Grand potential of free fermions on the triangle-centred kagome lattice with two types of bond at T = 1

The infinite triangle-centred kagome lattice has sites A to E in each cell (r₁,r₂). With a bare letter meaning cell 0, the bonds of type 1 are the translates of B–C, B–C(−1,0), B–E, B–E(0,−1), C–E and C–E(1,−1); those of type 2 are the translates of A–B, A–C(−1,0), A–E(0,−1), B–D, C–D and D–E. Spinless fermions hop with the one-particle matrix h, whose elements are −2 on type 1 and −1 on type 2, with site energies 1 measured from the chemical potential. With Boltzmann's constant 1, bound W = 1/2 − T ln 2 − Ω, where Ω is the grand potential per site.

Bounds are rounded outwards (lower ones down, upper ones up), and the gaps between them come from the printed numbers.

Over h's eigenvalues ε, Ω = ⟨ε⟩/2 − T⟨ln 2cosh(ε/2T)⟩. So W is the mean of g(x) = ln cosh((1/2)√x) over the spectrum of x = h². As a sum of T ln(1 + x/ν²) over Matsubara frequencies ν, g has derivatives of alternating sign. The absolute entries of h map the site weights (1, 2, 2, 1, 2) to (7, 20, 20, 7, 20), at most 10 times as much, so x ≤ 100.

Summing the squares in a row of hᵏ gives the diagonal of h²ᵏ.
At A and D, h²: 4×1² = 4; h⁴: 4² + 9×2² + 3×1² = 55; h⁶: 3×19² + 6×7² + 3×5² + 12×4² + 7×2² = 1672; h⁸: 3×92² + 6×68² + 55² + 9×28² + 6×20² + 3×16² + 6×13² + 15×8² + 6×4² = 68455.
At B, C and E, h²: 4×2² + 3×1² = 19; h⁴: 19² + 8×4² + 6×2² + 4×1² = 517; h⁶: 4×59² + 2×19² + 2×16² + 20×8² + 5×7² + 8×4² = 16811.

For k = 0, 1, …, the moments mₖ = ⟨xᵏ⟩ begin 1, 13, 1661/5, 53777/5, 2036189/5, 17368285, 806529601, 198185024081/5. The means of (100 − x)xᵏ begin 87, 4839/5, 112323/5, 3341511/5, 23355495, 930298899.

A Gauss, Radau or Lobatto rule replaces the spectrum by a few weighted nodes with the same moments up to order K, fixing none, one or both ends of x's range as nodes. The others are the roots of a polynomial that is orthogonal under the weight which vanishes at those ends. The rule integrates a Hermite interpolant of g, whose remainder has one sign, so rules with a node at 0 give lower bounds and the others upper bounds.
K = 1: Lobatto gives (87/100) g(0) + (13/100) g(100), so W ≥ 0.559.
   Gauss gives g(13), so W ≤ 1.137.
K = 2: Radau gives (816/1661) g(0) + (845/1661) g(1661/65), so W ≥ 0.936.
   Radau gives 0.9789 g(1613/145) + 0.02111 g(100) ≈ 0.9882 + 0.0909, so W ≤ 1.080.
K = 3: Lobatto gives 0.4531 g(0) + 0.54297 g(23.21) + 0.0039646 g(100) ≈ 0 + 0.936 + 0.017, so W ≥ 0.953.
   Gauss, from the roots of 170x² − 6705x + 30691, gives 0.7328 g(5.286) + 0.2672 g(34.16) ≈ 0.405 + 0.596, so W ≤ 1.001.
K = 4: Radau, from the roots of 653x² − 38146x + 434525, gives 0.3580 g(0) + 0.5309 g(15.51) + 0.1111 g(42.91) ≈ 0 + 0.6877 + 0.2870, so W ≥ 0.974.
   Radau, from the roots of 353397x² − 12639254x + 49348825, gives 0.68458 g(4.461) + 0.31437 g(31.30) + 0.0010507 g(100) ≈ 0.3266 + 0.6627 + 0.0045, so W ≤ 0.994.
K = 5: Lobatto, from the roots of x² − 53.4060x + 549.124, gives 0.3378 g(0) + 0.5145882 g(13.89963) + 0.14727 g(39.506) + 0.0002929 g(100) ≈ 0 + 0.61479 + 0.36102 + 0.00126, so W ≥ 0.9770.
   Gauss, from the roots of 1523129x³ − 115036038x² + 2041375415x − 4704770218, gives 0.55445 g(2.7012) + 0.3975959 g(22.90953) + 0.04795 g(49.92) ≈ 0.16929 + 0.67924 + 0.13620, so W ≤ 0.9848.

Gaps are relative to the last row's midpoint, W ≈ 0.983, and some odd K are skipped.
K | W ≥ | W ≤ | gap/W
6 | 0.9817 | 0.9842 | 0.25%
7 | 0.9820 | 0.9831 | 0.11%
8 | 0.98250 | 0.98295 | 0.046%
10 | 0.982628 | 0.982696 | 0.0069%
12 | 0.982645 | 0.982659 | 0.0014%
14 | 0.9826486 | 0.9826506 | 0.00020%
15 | 0.98264884 | 0.98264971 | 8.9×10⁻⁵%
These rules and 20 exact moments took 0.3 s. The high-temperature series begins with about 1.6250 − 1.7302 + 3.7345 − 10.731 ≈ −7.102, with growing terms. Over a range of T, K = 8 gives:
T | W ≥ | W ≤
4 | 0.382321 | 0.382322
2 | 0.666563 | 0.666565
1 | 0.98250 | 0.98295
1/2 | 1.2221 | 1.2306
1/4 | 1.359 | 1.390

Now reverse the hopping's sign on the A–C(−1,0) bonds.
At A, h²: 4×1² = 4; h⁴: 6² + 4² + 8×2² + 3×1² = 87; h⁶: 27² + 2×23² + 14² + 2×9² + 12×4² + 3² + 6×2² + 6×1² = 2376.
At B and E, h²: 4×2² + 3×1² = 19; h⁴: 19² + 8×4² + 6×2² + 4×1² = 517.
At C, h²: 4×2² + 3×1² = 19; h⁴: 19² + 6² + 8×4² + 5×2² + 4×1² = 549.
At D, h²: 4×1² = 4; h⁴: 4² + 9×2² + 3×1² = 55; h⁶: 3×19² + 2×7² + 4×5² + 12×4² + 3² + 7×2² + 2×1² = 1512.
The moments become 1, 13, 345, 10813, 1879901/5, 14237821, …, first differing at m₂. With the same K for both models, it takes K = 4 to prove that this raises Ω, by W ≤ 0.971 against the old bound, W ≥ 0.974.